Ten spin-polarized fermions on Haldane's sphere at 2l = 17 with Gaussian repulsion in the n = 2 level

N = 10 spin-polarized fermions share the 18 orbitals of one Landau level on a sphere, a finite shell with l = 17/2. That is the value 2l = 2 N − 3 of the Moore–Read ν = 1/2 state. With n_m the number of pairs of angular momentum 2l − m (m odd), and Haldane's pseudopotentials V_m as coefficients,
H = 0.446 n₁ + 0.354 n₃ + 0.281 n₅ + 0.221 n₇ + 0.175 n₉ + 0.141 n₁₁ + 0.117 n₁₃ + 0.103 n₁₅ + 0.097 n₁₇.
These are the rounded values for exp(−r²/8) in the n = 2 Landau level, with r the chord in magnetic lengths ℓ and radius √(13/2). There is no neutralizing background. Bound the ground-state energy E.

Bounds are rounded outwards (lower ones down, upper ones up), and the certificate's constant down. Gaps come from the printed numbers, and the shares of the excess are rounded to sum to 100%.

The 9 numbers n_m ≥ 0 sum to 45. Spread evenly over the pair states they give 12.6832, the mean energy of all 43,758 states. The occupations 111000000111111100 of the L_z orbitals give E ≤ 12.2646. An unrestricted determinant (0.2 s) gives E ≤ 12.2398. The best vector in 1,514 occupation states (0.2 s) gives E ≤ 12.1468. Gaps to the best upper bound are given as shares of the 0.5364 gained below that mean.

Minimizing ⟨H⟩ over mean n_m, under conditions that every state obeys, bounds E from below. The rank-k density multipole has the square G_k = 10 + 2 Σ R_k(m) n_m ≥ 0, where the 6j symbol in R_k(m) = 18(−1)^m{17/2 17/2 17−m; 17/2 17/2 k} makes it a polynomial in x = (17 − m)(18 − m)/161.5 − 1: R₁ = x, R₂ = (969 x² + 6 x − 323)/640. The eight holes form h_m = n_m − (1/9) w_m ≥ 0 pairs in a channel of w_m states, so n₁ ≥ 11/3, n₃ ≥ 29/9, n₅ ≥ 25/9 and so on.
With G₁ alone, the minimum 11.9145 has n₅ = 755/23 and n₇ = 280/23, where R₁ ≈ −0.034, −0.319 and G₁ = 0. Dually, with rounded multipliers, every V_m ≥ 0.2881 + 0.2107 R₁, and Σ R_k n_m ≥ −5, so E ≥ 45·0.2881 − 5·0.2107 ≥ 11.9110.
With G₁ and G₂ alone, the minimum 12.1240 has n₁ = 581/93, n₃ ≈ 14.28 and n₉ ≈ 24.47, where R₂ ≈ 0.211, −0.365, −0.045 and G₁ = G₂ = 0. Dually, again with rounded multipliers, every V_m ≥ 0.2951 + 0.2155 R₁ + 0.0161 R₂, so E ≥ 45·0.2951 − 5·0.2316 ≥ 12.1215.
With G₁, …, G₄ alone, the minimum 12.1255 has n₁ ≈ 2.13, n₃ ≈ 22.06, n₇ ≈ 1.06, n₉ ≈ 14.18 and n₁₃ ≈ 5.58, where R₄ ≈ −0.440, 0.031, 0.066, −0.361, 0.054 and G₁ = G₂ = G₃ = G₄ = 0.
With G₁, …, G₈ alone, the minimum 12.1278 has n₁ ≈ 2.17, n₃ ≈ 21.85, n₇ ≈ 3.05, n₉ ≈ 8.42, n₁₁ ≈ 7.68, n₁₃ ≈ 0.780 and n₁₇ ≈ 1.04, where R₈ ≈ −0.116, −0.322, −0.197, −0.031, 0.310, −0.361, 1.000 and G₁ = G₂ = G₃ = G₄ = G₇ = G₈ = 0.
Each row gives the bound, and the multipole that its minimum violates most, both from unrounded n_m.
conditions | E ≥ | gap | worst multipole | time
G_k, k ≤ 1 | 11.9145 | 43% | G₂ = −32 | <1 ms
G_k, k ≤ 2 | 12.1240 | 4.3% | G₄ = −12 | <1 ms
G_k, k ≤ 3 | 12.1240 | 4.3% | G₄ = −12 | <1 ms
G_k, k ≤ 4 | 12.1255 | 4.0% | G₈ = −10 | <1 ms
G_k, k ≤ 5 | 12.1255 | 4.0% | G₈ = −10 | <1 ms
G_k, k ≤ 6 | 12.1255 | 4.0% | G₈ = −10 | 1 ms
G_k, k ≤ 8 | 12.1278 | 3.5% | G₉ = −8.7 | 1 ms
G_k, k ≤ 10 | 12.1293 | 3.3% | G₁₅ = −4.3 | 1 ms
G_k, k ≤ 12 | 12.1293 | 3.3% | G₁₅ = −4.3 | 2 ms
G_k, k ≤ 16 | 12.1302 | 3.1% | all ≥ 0 | 2 ms
all G_k, holes | 12.1307 | 3.0% | all ≥ 0 | 3 ms
Onsager's choice, subtracting the potential's own multipole expansion, gives 12.1032 (gap 8.1%).

A rounded certificate for the full linear program subtracts
0.10774 G₁ + 0.00806 G₂ + 0.00015 G₄ + 0.00008 G₈ + 0.00022 G₁₀ + 0.00102 h₅ + 0.00075 h₁₅ + 0.00011 h₁₇
from H, leaving the constant −1.159238 and pair energies ≥ 0.295327. So E ≥ 45·0.295327 − 1.159238 ≥ 12.1304. The best trial state's excess of 0.0164 over that sits, by unrounded values, in G₂ (38%), h₅ (37%), G₄ (10%), h₁₅ (6%) and G₁₀ (5%), with the other 4% in smaller terms. The unrounded certificate, which isn't printed, proves the stronger 12.1307.

For cubic O, O†O + OO† has no three-body part, so it constrains the n_m too. Its positivity for O = a†a†a† (T1: 21 blocks up to 3×3, 40 ms) gives 12.1354 (gap 2.1%). Adding O = a†a†a (T2: 25 blocks up to 9×9, 0.1 s) gives 12.1412 (gap 1.0%). In all, 12.1412 ≤ E ≤ 12.1468, with the lower bound from the run with T2, whose own certificate isn't printed.

The mean n_m at each optimum, and the structure factor from all the unrounded n_m (uncertified):
m | x | spread evenly | linear program | + T1, T2 | best trial
1 | 0.68 | 9.71 | 4.20 | 5.63 | 6.05
3 | 0.30 | 8.53 | 16.59 | 11.78 | 10.20
5 | −0.03 | 7.35 | 2.78 | 7.04 | 8.74
7 | −0.32 | 6.18 | 3.96 | 6.30 | 6.86
9 | −0.55 | 5.00 | 9.78 | 5.89 | 4.75
11 | −0.74 | 3.82 | 5.29 | 4.30 | 3.48
13 | −0.88 | 2.65 | 1.74 | 2.63 | 2.71
15 | −0.96 | 1.47 | 0.56 | 1.20 | 1.80
17 | −1.00 | 0.29 | 0.11 | 0.24 | 0.40
G_k/10 for k = 1, …, 12, linear program: 0, 0, 0.52, 0, 1.93, 1.75, 0.22, 0, 0.03, 0, 0.38, 0.89.
+ T1, T2: 0.00, 0.04, 0.53, 0.68, 1.15, 0.96, 0.58, 0.35, 0.29, 0.32, 0.40, 0.49.
Best trial: 0.00, 0.08, 0.45, 1.03, 0.80, 0.78, 0.63, 0.50, 0.42, 0.39, 0.37, 0.36.

Adding ⟨H⟩ ≤ 12.1469 (just above the upper bound) and extremizing each quantity proves that every ground state has 4.87 ≤ ⟨n₁⟩ ≤ 8.22, 6.08 ≤ ⟨n₃⟩ ≤ 13.87, 2.95 ≤ ⟨G₄⟩ ≤ 12.44 and G₁ ≤ 0.0529. As L(L + 1) = 80.75 G₁, its angular momentum is L ≤ 1, out of a possible 40.